Is there a gap in a qubit chain with the move 1101 ↔ 1110?

Each site of an infinite chain has the states |0⟩, |1⟩, and H = Σhᵢ, where hᵢ acts on 4 consecutive sites as P₁ + 2P₂, with orthogonal projectors on
P₁: |1101⟩ − |1110⟩
P₂: the span of |0001⟩, |1111⟩
Bound Δ, the infimum of the positive spectrum over all finite defects and domain walls between zero-energy states.

All bounds are rounded outwards (lower ones down, upper ones up). The percentage width comes from the printed bounds.

The moves conserve the count N(1). Up to period 3, the repeating patterns on which no term acts are 0, 01 and 001.

Upper bounds. H maps a finite defect in such patterns only to other shapes and positions of it, and any positive level among these is at least Δ. A search of thousands of defects for low levels gave these examples:
- …0101 11 000… and …0101 101 000… form a closed class, which stays in place. On it 2H = [[1,−1], [−1,1]]. Here there is 1 zero mode, and the next level is 1.
- …0101 1 010010… and …0101 110 001001… form a closed class, which stays in place. On it 2H = [[1,−1], [−1,5]]. Here the lowest level is (3 − √5)/2 ≤ 0.3820.
- …0101 111 000…, …0101 1101 000… and …0101 1011 000… form a closed class, which stays in place. On it 2H = [[5,−1,0], [−1,2,−1], [0,−1,1]]. Here the lowest level is at most 0.159335, a root of 4x³ − 16x² + 15x − 2.

On 5 sites, h₁+h₂ splits the strings on which it acts into connected classes:
00001 (and 4 more with this spectrum): 2
01101 01110 (and 1 more with this spectrum): [[1,−1], [−1,1]]/2, eigenvalues 0, 1
11011 11101 11110: [[1,−1,0], [−1,2,−1], [0,−1,5]]/2, characteristic polynomial 4x³ − 16x² + 15x − 2, eigenvalues 0.159, 1.18, 2.66
11111: 4

On 7 sites, h₁+h₂+h₃+h₄ has these lowest classes:
0011010 0011100 (and 8 more with this spectrum): [[1,−1], [−1,1]]/2, eigenvalues 0, 1
0011011 0011101 0011110 (and 3 more with this spectrum): [[1,−1,0], [−1,2,−1], [0,−1,5]]/2, characteristic polynomial 4x³ − 16x² + 15x − 2, eigenvalues 0.159, 1.18, 2.66
0110111 0111011 0111101 0111110: [[1,−1,0,0], [−1,2,−1,0], [0,−1,6,−1], [0,0,−1,9]]/2, characteristic polynomial 4x⁴ − 36x³ + 98x² − 82x + 11, eigenvalues 0.165, 1.21, 2.97, 4.66
1101001 1110001: [[1,−1], [−1,5]]/2, characteristic polynomial x² − 3x + 1, eigenvalues (3 − √5)/2, (3 + √5)/2
1101101 1101110 1110101 1110110 1111001 1111010 1111100: [[2,−1,−1,0,0,0,0], [−1,2,0,−1,0,0,0], [−1,0,2,0,−1,0,0], [0,−1,0,2,0,−1,0], [0,0,−1,0,5,0,0], [0,0,0,−1,0,6,−1], [0,0,0,0,0,−1,9]]/2, characteristic polynomial 64x⁷ − 896x⁶ + 4912x⁵ − 13504x⁴ + 19688x³ − 14704x² + 4883x − 480, eigenvalues 0.162, 0.602, 1.19, 1.75, …
1101111 1110111 1111011 1111101 1111110: [[5,−1,0,0,0], [−1,2,−1,0,0], [0,−1,6,−1,0], [0,0,−1,10,−1], [0,0,0,−1,13]]/2, characteristic polynomial 16x⁵ − 288x⁴ + 1908x³ − 5712x² + 7477x − 3102, eigenvalues 0.744, 2.60, 3.03, 4.97, …

Lower bounds. Let εₘ be the least nonzero level of m consecutive terms with open ends. Terms more than 3 apart commute, so their products are ≥ 0, and ‖h‖ ≤ 2. Squaring the block and adding its translates, as Knabe did, then gives Δ ≥ (mεₘ − 3² × 2)/(m − 3), which no length below makes positive. More flexibly, a semidefinite program makes Σᵢⱼhᵢhⱼ/(m − |i − j|) − γΣhᵢ/m + Y⊗1 − 1⊗Y ≥ 0 on the block, where Y acts on the excited states of m − 1 terms, within each class of strings that they connect. Over all translates Y cancels and only distant products are missing, so H² ≥ γH and Δ ≥ γ.
m | largest matrix | εₘ ≥ | in the class of | unknowns in Y | γ | seconds
4 | 7 | 0.1593 | 0011011 | 43 | fails (≈ −0.18) | 0.04
5 | 12 | 0.1593 | 00110110 | 127 | 0.159304 | 0.4
6 | 18 | 0.1593 | 001011011 | 351 | 0.159334 | 0.8
7 | 30 | 0.1593 | 0010011011 | – | not run | 0.07
8 | 55 | 0.1593 | 00100110110 | – | not run | 0.1
9 | 88 | 0.1593 | 001001011011 | – | not run | 0.2

What mattered at m = 6. Each version of that inequality is limited by a worst block state (uncertified), whose products at distance 0, 1, … add up to about the best γ, in units of its energy. With Y = 0 it has 31, 15, 15, 19, 10, 10% of its energy on successive terms (averaged over degenerate states), whereas Y forces equal shares.
version | % of its energy in the leading parts of h | products by distance | γ
Y = 0 | P₁: 62, P₂: 38 | 1.379, ≈0, ≈0, −1.940, ≈0, ≈0 | none
no products beyond distance 3 | P₁: 73, P₂: 27 | 1.267, −0.842, ≈0, −0.574 | none
full | P₁: 82, P₂: 18 | 1.179, −1.020, ≈0, ≈0, ≈0, ≈0 | 0.159334

So 0.159334 ≤ Δ ≤ 0.159335, a width of under 0.001% of the upper bound.